Is there a gap in a four-state chain with the moves 03 ↔ 11, 12 ↔ 21 and 13 ↔ 31?

Each site of an infinite chain has the states |0⟩, |1⟩, |2⟩, |3⟩, and H = Σhᵢ, where hᵢ acts on 2 consecutive sites as P₁ + P₂ + P₃ + 2P₄, with orthogonal projectors on
P₁: 3|03⟩ − 2|11⟩
P₂: |12⟩ − 2|21⟩
P₃: |13⟩ − 2|31⟩
P₄: |01⟩
Bound Δ, the infimum of the positive spectrum over all finite defects and domain walls between zero-energy states.

All bounds are rounded outwards (lower ones down, upper ones up). The percentage width comes from the printed bounds, as does the percentage after “at least”, which is rounded down.

The moves conserve the counts N(2) and N(1) + 2N(3). Up to period 3, the repeating patterns on which no term acts are 0, 2, 3, 02, 23, 002, 022, 023, 223 and 233.

Upper bounds. H maps a finite defect in such patterns only to other shapes and positions of it, and any positive level among these is at least Δ (z is the Bloch phase per step, tried at ±1). A search of hundreds of defects for low levels gave these examples:
- …000 1 000… cannot move. On it H = 2.
- …000 3 000… and …000 11 000… form a closed class, which stays in place. On it 13H = [[9,−6], [−6,30]]. Here the lowest level is (39 − 3√65)/26 ≤ 0.5698.
- …222 1 222… only hops, in steps of 1. On it 5H = 5 − 2z − 2z⁻¹. At z = 1 this is 1/5.

On 3 sites, h₁+h₂ splits the strings on which it acts into connected classes:
001 (and 4 more with this spectrum): 2
003 011: [[9,−6], [−6,30]]/13, characteristic polynomial 13x² − 39x + 18, eigenvalues (39 − 3√65)/26, (39 + 3√65)/26
012 021: [[11,−2], [−2,4]]/5, characteristic polynomial 5x² − 15x + 8, eigenvalues (15 − √65)/10, (15 + √65)/10
013 031 103 111: [[143,−26,0,0], [−26,97,0,−30], [0,0,45,−30], [0,−30,−30,40]]/65, characteristic polynomial 845x⁴ − 4225x³ + 6719x² − 3595x + 288, eigenvalues 0.0965, 0.946, 1.55, 2.40
030 110 (and 2 more with this spectrum): [[9,−6], [−6,4]]/13, eigenvalues 0, 1
032 112 121 203 211 (and 1 more with this spectrum): [[45,−30,0,0,0], [−30,33,−26,0,0], [0,−26,65,0,−26], [0,0,0,45,−30], [0,0,−26,−30,72]]/65, characteristic polynomial x(4225x⁴ − 16900x³ + 23374x² − 12948x + 2313), eigenvalues 0, 0.342, 0.813, 1.19, 1.66
122 212 221 (and 3 more with this spectrum): [[1,−2,0], [−2,5,−2], [0,−2,4]]/5, eigenvalues 0, 3/5, 7/5

A short certificate, checked exactly, is M = 0.15{h₁,h₂} + 0.32{h₂,h₃} + 0.53{h₃,h₄} + 0.3{h₁,h₃} + 0.7{h₂,h₄} + {h₁,h₄} + ΣᵢΣ_P aᵢ(P) g(P) Pᵢ ≥ 0, where h = Σg(P) P:
projector | g | a₁, a₂, a₃, a₄ | g − Σa
P₁ | 1 | 0.15, 0.2, 0.18, 0.38 | 0.09
P₂, P₃ | 1 | 0.05, 0.25, 0.4, 0.21 | 0.09
P₄ | 2 | 0.4, 0.6, 0.8, 0.11 | 0.09
The anticommutators have total weight 1 at each distance up to 3, as in H², and farther terms commute and have products ≥ 0. So the translates of M add up to at most H² − 0.09H, and Δ ≥ 0.09.

Lower bounds. Let εₘ be the least nonzero level of m consecutive terms with open ends. Terms more than 1 apart commute, so their products are ≥ 0, and ‖h‖ ≤ 2. Squaring the block and adding its translates, as Knabe did, then gives Δ ≥ (mεₘ − 2)/(m − 1), which no length below makes positive. More flexibly, a semidefinite program makes Σᵢⱼhᵢhⱼ/(m − |i − j|) − γΣhᵢ/m + Y⊗1 − 1⊗Y ≥ 0 on the block, where Y acts on the excited states of m − 1 terms, within each class of strings that they connect. Over all translates Y cancels and only distant products are missing, so H² ≥ γH and Δ ≥ γ.
m | largest matrix | εₘ ≥ | in the class of | unknowns in Y | γ | seconds
2 | 5 | 0.0964 | 013 | 4 | fails (≈ −0.50) | 0.01
3 | 12 | 0.0811 | 0132 | 56 | 0.174 | 0.1
4 | 30 | 0.0764 | 01322 | 533 | 0.199999 | 0.7
5 | 76 | 0.0749 | 013222 | – | not run | 0.1
6 | 196 | 0.0745 | 0132222 | – | not run | 0.4

What mattered at m = 4. Each version of that inequality is limited by a worst block state (uncertified), whose products at distance 0, 1, … add up to about the best γ, in units of its energy. With Y = 0 it has 38, 53, 8, 1% of its energy on successive terms (averaged over degenerate states), whereas Y forces equal shares.
version | % of its energy in the leading parts of h | products by distance | γ
Y = 0 | P₃: 54, P₁: 35, P₄: 7, P₂: 4 | 1.071, −1.345, 0.040, 0.002 | none
no products beyond distance 1 | P₃: 41, P₂: 40, P₁: 19 | 1.0000, −0.9098 | 0.0902
full | P₂: 52, P₃: 48 | 1.000, −0.800, ≈0, ≈0 | 0.199999

So 0.199999 ≤ Δ ≤ 1/5, a width of under 0.001% of the upper bound. The level ε₆ ≤ 0.0746, with 37, 53, 8, 2, <1, <1% of its energy on successive terms (averaged over its degenerate states), lies at least 62% below Δ: the ends put it inside the bulk gap.